A particle in a floor plan of nine rectangles

· · A ·
· B C D
E F G H
I · · ·

The columns are 1, 2, 3 and 2 wide, and the rows, from the top, 2, 4, 2 and 2 high. Bound the lowest eigenvalue λ of the continuum −∇² in the lettered region, with ψ = 0 on its walls. Is the five-point finite-difference eigenvalue a bound here?

Bounds are rounded outwards (lower ones down, upper ones up). Gaps and percentages come from the printed bounds.

Enlarging the region lowers λ, so the enclosing 8×10 box gives λ ≥ π²(1/64 + 1/100) ≥ 0.2529. Rounding it into a disc of the same area 52 also lowers it (Faber–Krahn), so λ ≥ 2.4048²π/52 ≥ 0.3493. Along a wall-to-wall chord of length ℓ, the kinetic energy is at least π²/ℓ² per unit probability. Summed over the axis-parallel chords through a point, 1/ℓ² is 1/64 + 1/64 = 1/32 in G; 1/64 + 1/49 = 113/3136 in C; 1/64 + 1/36 = 25/576 in F and H; 1/49 + 1/36 = 85/1764 in B and D; 1/64 + 1/16 = 5/64 in E; 1/64 + 1/9 = 73/576 in A; and no less in I. So λ ≥ π²/32 ≥ 0.3084.

The inscribed 7×6 rectangle BCDFGH gives λ ≤ 85π²/1764 ≤ 0.4756. A better trial state mixes the normalized ground states of two rectangles, each extended by zero: u₁ on BCDFGH (7×6, level 0.4756) and u₂ on ACG (3×8, level 1.251). Where they overlap, (∫uᵢuⱼ, ∫∇uᵢ·∇uⱼ) is (0.711, 0.253) for u₁u₂. These are rounded to the safe side, and ψ = 10u₁ + u₂ has ∫ψ² ≥ 115.22 and ∫|∇ψ|² ≤ 53.871, so λ ≤ 0.4676.

Hersch's method gives each shared edge its own number p, and adds p∫ψ² over that edge to the energy on one side and −p∫ψ² on the other, which changes nothing in total. Each rectangle then separates into intervals with these Robin coefficients at their ends (∞ at walls), and λ is at least the lowest rectangle's level. The table gives each interval's two coefficients and its ground state, with rounded constants and coordinates measured within the rectangle, and adds up the exact levels, each rounded down.

rectangle | x ends: ground state | y ends: ground state | level ≥
A | (∞, ∞): sin(πx/3) | (−0.88, ∞): sinh(0.815(2−y)) | 1.096 − 0.665 = 0.431
B | (∞, −0.39): sin(0.397x) | (0.27, ∞): sin(0.514(4−y)) | 0.157 + 0.263 = 0.420
C | (0.39, 0.42): cos(0.472x − 0.69) | (0.32, 0.88): sin(0.436(4−y) + 0.46) | 0.223 + 0.190 = 0.413
D | (−0.42, ∞): sin(0.341(2−x)) | (0.39, ∞): sin(0.547(4−y)) | 0.116 + 0.299 = 0.415
E | (∞, −1.43): sinh(1.19x) | (3.07, ∞): sin(1.36(2−y)) | −1.407 + 1.855 = 0.448
F | (1.43, −0.27): sin(0.329x + 0.23) | (∞, −0.27): sin(0.561y) | 0.107 + 0.314 = 0.421
G | (0.27, 0.31): cos(0.410x − 0.58) | (∞, −0.32): sin(0.501y) | 0.168 + 0.251 = 0.419
H | (−0.31, ∞): sin(0.514(2−x)) | (∞, −0.39): sin(0.397y) | 0.264 + 0.157 = 0.421
I | (∞, ∞): sin(πx) | (∞, −3.07): sinh(3.07y) | 9.869 − 9.425 = 0.444

Hence λ ≥ 0.413, set by C. Subdividing tightens this. Each row below uses the optimal p on its grid for the lower bound, and Rayleigh–Ritz with piecewise biquadratic functions for the upper one. Graded parts grow as 1:3:5:… from both ends.

parts per side | numbers p | functions | lower | upper | gap/upper | time
1 | 10 | 21 | 0.415 | 0.440 | 5.7% | 8 ms
2 equal | 56 | 113 | 0.420 | 0.436 | 3.7% | 20 ms
4 equal | 256 | 513 | 0.4265 | 0.4341 | 1.8% | 40 ms
8 equal | 1088 | 2177 | 0.4299 | 0.4335 | 0.83% | 0.1 s
8 graded | 1088 | 2177 | 0.4316 | 0.4332 | 0.37% | 0.1 s
16 graded | 4480 | 8961 | 0.43264 | 0.43310 | 0.11% | 0.6 s

The certificate's 0.413 closes 76% of the gap between Faber–Krahn's 0.3493 and the upper bound 0.43310.

On a box, the five-point Laplacian always underestimates λ. On this region it gives, in floating point:

spacing | inner points | eigenvalue | verdict
1/2 | 173 | 0.43658 | too high
1/3 | 415 | 0.43546 | too high
1/4 | 761 | 0.43483 | too high
1/6 | 1765 | 0.43418 | too high
1/8 | 3185 | 0.43386 | too high
1/12 | 7273 | 0.43355 | too high
1/16 | 13025 | 0.43341 | too high

So it is not a lower bound here.